Positive kernels for the spin-3/2 chain with XX couplings 1/r², short-range XX bonds and single-ion anisotropy

Each site n ∈ ℤ has a spin Sₙ of length 3/2 (ħ = 1), and

H = Σₙ Σᵣ J(r) (SˣₙSˣₙ₊ᵣ + SʸₙSʸₙ₊ᵣ) + Σₙ [0.5 [SˣₙSˣₙ₊₁ + SʸₙSʸₙ₊₁ + (Sᶻₙ)²]],

with J(r) = 1/r² for every r ≥ 1. Bound the ground-state energy per site, e, with no cut-off on the range.

Bounds are rounded outwards (lower ones down, upper ones up), and each term of a lower bound is rounded down. Gaps and percentages come from the printed numbers.

For a block of ℓ adjacent spins with total spin T, let Q(ℓ) = (Tˣ)² + (Tʸ)² ≥ 0. Summed over positions, it holds each pair at distance r < ℓ with weight 2(ℓ − r), and each [(Sˣₙ)² + (Sʸₙ)²] with weight ℓ. Since J = 1, 1/4, 1/9, 1/16, 1/25, 1/36, … is convex, the numbers a(ℓ) = [J(ℓ − 1) − 2J(ℓ) + J(ℓ + 1)]/2 are positive: a(4) = 47/3600, a(5) = 37/7200, a(6) ≈ 0.00243, a(7) ≈ 0.00129, …. Per site, the sum of a(ℓ)Q(ℓ) over ℓ ≥ 4 is ½G(0) [(Sˣₙ)² + (Sʸₙ)²] + Σᵣ G(r) [SˣₙSˣₙ₊ᵣ + SʸₙSʸₙ₊ᵣ], where G equals J for r ≥ 3 and continues inwards along a straight line, G(2) = 23/144, G(1) = 5/24 and G(0) = 37/144. G is called a positive kernel because this operator is nonnegative. Odd blocks have half-integer spin and Q ≥ 1/2, so it is even at least (1/2)[a(5) + a(7) + …] ≥ 0.0036.

Taking that operator out of H leaves J − G = 19/24 at r = 1 and 13/144 at r = 2, the short-range terms, and the self-energy −(37/288) [(Sˣₙ)² + (Sʸₙ)²]. This is the sum of the translates of

K = (31/48) (Sˣ₁Sˣ₂ + Sʸ₁Sʸ₂ + Sˣ₂Sˣ₃ + Sʸ₂Sʸ₃) + (13/144) (Sˣ₁Sˣ₃ + Sʸ₁Sʸ₃) + (1/6) [(Sᶻ₁)² + (Sᶻ₂)² + (Sᶻ₃)²] − (37/864) [(Sˣ₁)² + (Sʸ₁)² + (Sˣ₂)² + (Sʸ₂)² + (Sˣ₃)² + (Sʸ₃)²],

and so at least K's lowest level per site. The sectors of K begin at −3.17503 for total Sᶻ = ±½ (12 states), −2.801 for ±3/2 (10), −2.023 for ±5/2 (6), −0.791 for ±7/2 (3) and 179/192 ≈ 0.932 for ±9/2 (1). So e ≥ −3.1751 + 0.0036 = −3.1715.

A matrix-product state of bond dimension 24, with blocks of over 49 spins bounded piecewise by Cauchy–Schwarz, gives e ≤ −2.905. It has ⟨Q(4)⟩ = 2.59, ⟨Q(5)⟩ = 4.84, ⟨Q(6)⟩ = 3.63, ⟨Q(7)⟩ = 5.76 and ⟨Q(12)⟩ = 6.65. Its Σ a(ℓ)[⟨Q(ℓ)⟩ − min Q(ℓ)] over 4 ≤ ℓ ≤ 49 is 0.087, which is 33% of the gap from −2.905 down to −3.1715.

Using only blocks with ℓ ≥ 6 gives G(0), …, G(4) ≈ 0.1011, 0.0889, 0.0767, 0.0644, 0.0522, so J − G ≈ 0.9111, 0.1733, 0.0467, 0.0103. Sharing each remaining term unevenly among its copies on five spins gives

K = 0.25 (Sˣ₁Sˣ₂ + Sʸ₁Sʸ₂) + 0.45555 (Sˣ₂Sˣ₃ + Sʸ₂Sʸ₃) + 0.45555 (Sˣ₃Sˣ₄ + Sʸ₃Sʸ₄) + 0.25 (Sˣ₄Sˣ₅ + Sʸ₄Sʸ₅) + 0.1 (Sˣ₁Sˣ₃ + Sʸ₁Sʸ₃) − 0.0267 (Sˣ₂Sˣ₄ + Sʸ₂Sʸ₄) + 0.1 (Sˣ₃Sˣ₅ + Sʸ₃Sʸ₅) + 0.02335 (Sˣ₁Sˣ₄ + Sʸ₁Sʸ₄) + 0.02335 (Sˣ₂Sˣ₅ + Sʸ₂Sʸ₅) + 0.0103 (Sˣ₁Sˣ₅ + Sʸ₁Sʸ₅) + 0.05 (Sᶻ₁)² + 0.15 (Sᶻ₂)² + 0.1 (Sᶻ₃)² + 0.15 (Sᶻ₄)² + 0.05 (Sᶻ₅)² + 0.05 [(Sˣ₁)² + (Sʸ₁)²] − 0.05 [(Sˣ₂)² + (Sʸ₂)²] − 0.0506 [(Sˣ₃)² + (Sʸ₃)²] − 0.05 [(Sˣ₄)² + (Sʸ₄)²] + 0.05 [(Sˣ₅)² + (Sʸ₅)²].

The lowest sectors of K begin at −2.9994 for total Sᶻ = ±½, −2.937 for ±3/2, −2.796 for ±5/2 and −2.532 for ±7/2. So e ≥ −2.9994 + 0.0011 (odd blocks) − 0.0006 (rounding of the couplings) = −2.9989.

Below, couplings that fit in a cluster are bounded by minimizing over density matrices with equal left and right marginals. The longer ones are each set to their least value, about −2.803 J(r), or absorbed in a kernel that equals J at those distances. It is the straight line, or an optimized one that may hold any squares of weighted sums of 25 adjacent spins and reweight the odd blocks. A gap is the distance to −2.905 as a fraction of that bound's depth below the infinite-temperature energy of 0.625.

spins | ΣJ beyond the cluster | bond by bond | gap | straight line | gap | optimized | gap | its time
3 | 0.39 | −3.980 | 30% | −3.139 | 6.6% | −3.105 | 5.7% | 0.1 s
4 | 0.28 | −3.914 | 29% | −3.067 | 4.6% | −3.047 | 4.0% | 0.4 s
5 | 0.22 | −3.526 | 18% | −2.996 | 2.6% | −2.983 | 2.2% | 21 s

Altogether −2.983 ≤ e ≤ −2.905. The lower bound comes from the table's optimized entry for five spins, by a separate certificate that is not printed. On five spins the optimized kernel leaves a gap of 0.078, 8.0 times smaller than the 0.621 from bounding far bonds one by one. The kernels there, and the uncertified means of SˣₙSˣₙ₊ᵣ + SʸₙSʸₙ₊ᵣ, are:

r | J | straight-line G | optimized G | mean with the optimized G | in the trial state
0 | – | 0.101 | 0.067 | – | –
1 | 1.0 | 0.089 | 0.051 | −2.437 | −2.393
2 | 0.25 | 0.077 | 0.041 | 2.176 | 2.058
3 | 0.11 | 0.064 | 0.037 | −2.161 | −1.911
4 | 0.063 | 0.052 | 0.038 | 2.324 | 1.804